12 repelling beads joined by 11 springs into a tree

Classical beads a to l move in three dimensions. Each of the springs ab, bc, bi, bj, bk, bl, cd, cf, ch, de, fg has the energy r²/2, and each of the 66 pairs of beads adds 1/r³, r being their distance. Springs can cross. Enclose the lowest energy E₀.

Bounds are rounded outwards (lower ones down, upper ones up), the best c down, and energies in other dimensions up. Unless stated otherwise, gaps come from the printed bounds.

For any w > 0, 1/r³ ≥ m(w) − wr²/2 with m = (5/2)(w/3)^(3/5), and equality at w = 3/r⁵. Giving each pair a weight w leaves Σ m(w) plus a quadratic form in the positions, with the matrix Ω = L − L(w), where L is the springs' graph Laplacian and L(w) that of the weights. So Ω ⪰ 0 proves E₀ ≥ Σ m(w).

Equal weights. The degrees are 1, 6, 4, 2, 1, 2, 1, 1, 1, 1, 1, 1, and det(λ − L) = λ(λ − 1)⁴(λ² − 3λ + 1)(λ⁵ − 15λ⁴ + 73λ³ − 132λ² + 80λ − 12). Its lowest nonzero root, 0.2215, must cover the eigenvalue 12w of L(w), so w = 0.01845 (rounded down) and E₀ ≥ 7.77.

Paths. There are 11, 23, 21, 11 pairs at graph distances D = 1, 2, 3, 4. Try w = c/D⁵. By Cauchy–Schwarz a pair's r² is at most D times the sum of r² along a shortest path, so it loads each spring there by c/D⁴, shared equally among such paths. The loads, divided by c, are
bc: 1 + 8/16 + 17/81 + 10/256 = 1.7489
cd cf: 1 + 4/16 + 9/81 + 6/256 = 1.3845
ab bi bj bk bl: 1 + 5/16 + 3/81 + 2/256 = 1.3573
ch: 1 + 3/16 + 7/81 = 1.2739
de fg: 1 + 1/16 + 3/81 + 6/256 = 1.123
Loads up to 1 keep Ω ⪰ 0, so c ≈ 0.5718. The unrounded c gives m ≈ 0.9247, 0.1156, 0.0342, 0.0144 and E₀ ≥ 13.70. Testing Ω directly allows c = 0.7156, for 15.68.

Free weights. E is convex in the Gram matrix of the beads, so its minimum in 11 dimensions is easy to find, and its unrounded distances give the best w, here rounded down.
pairs | D | r | w | m | r in 3D
ab bi bj bk bl | 1 | 1.393 | 0.571 | 0.9240 | 1.40–1.43
bc | 1 | 1.565 | 0.319 | 0.6515 | 1.61
cd cf | 1 | 1.388 | 0.582 | 0.9346 | 1.39
ch | 1 | 1.351 | 0.667 | 1.0142 | 1.35
de fg | 1 | 1.282 | 0.865 | 1.1854 | 1.28
ac ci cj ck cl | 2 | 2.369 | 0.0401 | 0.1877 | 2.23–3.04
ai aj ak al ij ik il jk jl kl | 2 | 2.114 | 0.071 | 0.2645 | 1.89–2.79
bd bf | 2 | 2.544 | 0.0281 | 0.1517 | 2.63
bh | 2 | 2.426 | 0.0356 | 0.1748 | 2.51
ce cg | 2 | 2.669 | 0.0221 | 0.1313 | 2.68
df | 2 | 2.167 | 0.0627 | 0.2455 | 2.12
dh fh | 2 | 2.106 | 0.0724 | 0.2676 | 2.05
ad af di dj dk dl fi fj fk fl | 3 | 3.188 | 0.0091 | 0.0771 | 2.56–3.97
ah hi hj hk hl | 3 | 3.074 | 0.0109 | 0.0859 | 2.54–3.81
be bg | 3 | 3.714 | 0.00424 | 0.0488 | 3.82
dg ef | 3 | 3.256 | 0.0082 | 0.0724 | 3.18
eh gh | 3 | 3.177 | 0.00926 | 0.0779 | 3.10
ae ag ei ej ek el gi gj gk gl | 4 | 4.245 | 0.00217 | 0.0326 | 3.43–5.06
eg | 4 | 4.132 | 0.00249 | 0.0354 | 4.01
Ω has the diagonal 0.071, 2.726, 1.605, 0.336, 0.078, 0.336, 0.078, 0.08, 0.071, 0.071, 0.071, 0.071, and exact elimination finds only the positive pivots 0.07, 0.150, 0.293, 0.178, 0.001, 0.03, 0.0003, 0.0006, 0.0003, 0.0003, 0.0002. So E₀ ≥ 17.59. Weights of 14 digits (0.01 s) give 17.60, and with the best of 150 descents in 3D,
17.60 ≤ E₀ ≤ 17.94.

Relative to the upper bound, the gap is 57% with equal weights, 24% with paths, 13% with the best c and 1.9% with free weights. The relaxed optimum spans 7 dimensions (numerically), with Σx² = 23.3, 10.9, 3.15, 2.24, 2.24, 2.24, 2.24 along its principal axes. The trial has Σx² = 27.2, 14.1, 6.78. Of the gap, from unrounded values, 0.3% is the quadratic form Ω, and the tangents lose 99.7%, led by the rows of ai (51.4%), ad (16.7%) and ac (12.1%). The best energies found in 1D (40.19) and in 2D (19.48) obey the same bound.